80 spins with all-to-all anisotropic exchange: bounds from sums of squares

80 spins ½ in a fully symmetric state have ferromagnetic couplings along x and antiferromagnetic ones along y, in a field (0, 0, 40). On the 81 states of S = 40, with [S_x, S_y] = iS_z,
H = −3 S_x² + 2 S_y² − 40 S_z.
Bound the lowest eigenvalue E.

Bounds are rounded outwards (lower ones down, upper ones up). Gaps and percentages come from the printed numbers, unless stated otherwise.

A coherent state along the unit vector n has ⟨S_x²⟩ = 1580 n_x² + 20, so ⟨H⟩ = −4740 n_x² + 3160 n_y² − 1600 n_z − 20. At n = (√0.9711, 0, 0.17), E ≤ −4895.01. At the unrounded minimum the curvatures of ⟨H⟩/S are 230.25 and 395.00, so harmonic fluctuations would lower its −4895.021 by (√395.00 − √230.25)²/4, to −4900.545 (uncertified). With m the projection on the unrounded best n, the states m = 39 and 38 lie 313 and 618 above m = 40, and |⟨40|H|38⟩| ≈ 58.6. Mixing m ≥ 38 gives E ≤ −4900.536, m ≥ 36 gives E ≤ −4900.687 and m ≥ 32 gives E ≤ −4900.691.

Berezin–Lieb. H is an integral over coherent-state projectors, which resolve the identity, of a function found by S_x → 41 n_x and S_x² → 41·41.5 n_x² − 20.5. So E is at least that function's minimum on the sphere. The function is −5104.5 n_x² + 3403 n_y² − 1640 n_z + 20.5. Adding 5104.5 (n² − 1) and completing squares, E ≥ 20.5 − 5104.5 − 820²/5104.5 ≥ −5215.73.

Real squares. Adding 3 times the Casimir S_x² + S_y² + S_z² = 1640 gives H + 4920 = 5 S_y² + 3 S_z² − 40 S_z. Completing each square, E ≥ −4920 − 20²/3 ≥ −5053.34. Equality would need the sharp values S_y = 0 and S_z ≈ 6.67, against ΔS_x ΔS_y ≥ |⟨S_z⟩|/2 ≈ 3.335. Complex squares A†A, with A linear in the spin, could also use the commutators, but here the best of them give only −5053.30.

Diagonalization gives E ≤ −4900.69116, which is about 5.67 below the best coherent state's −4895.021. Gaps are shares of that 5.67. The harmonic estimate is too high by 2.6%. The best sums of squares of polynomials of degree d in the spin give these bounds, beside the (uncertified) moments of their dual solutions. Each row has its own certificate, which isn't printed.
d | operators | E ≥ | gap | ⟨S_x²⟩ | ⟨S_y²⟩ | ⟨S_z²⟩ | ⟨S_z⟩ | time
1 | 4 | −5053.29853 | 2691% | 1595.57 | 0.01 | 44.42 | 6.66 | 20 ms
2 | 9 | −4900.87700 | 3.3% | 1553.25 | 15.06 | 71.69 | 6.78 | 50 ms
3 | 16 | −4900.69119 | 0.00053% | 1553.33 | 15.21 | 71.47 | 6.78 | 0.2 s
exact | – | −4900.69117 | – | 1553.33 | 15.21 | 71.47 | 6.78 | –

For other spins, with the linear terms multiplied by S/40, the energy, that scale and each method's gap are below. The row S = 40 uses the figures above, and the others unrounded ones.
S | E ≤ | scale | Berezin–Lieb | real squares | d = 1 | d = 2
10 | −300.26 | 1.49 | 5471% | 2549% | 2547% | 14%
20 | −1217.07 | 2.88 | 5533% | 2646% | 2645% | 6.8%
40 | −4900.69 | 5.67 | 5556% | 2692% | 2691% | 3.3%
80 | −19667.93 | 11.2 | 5566% | 2715% | 2714% | 1.6%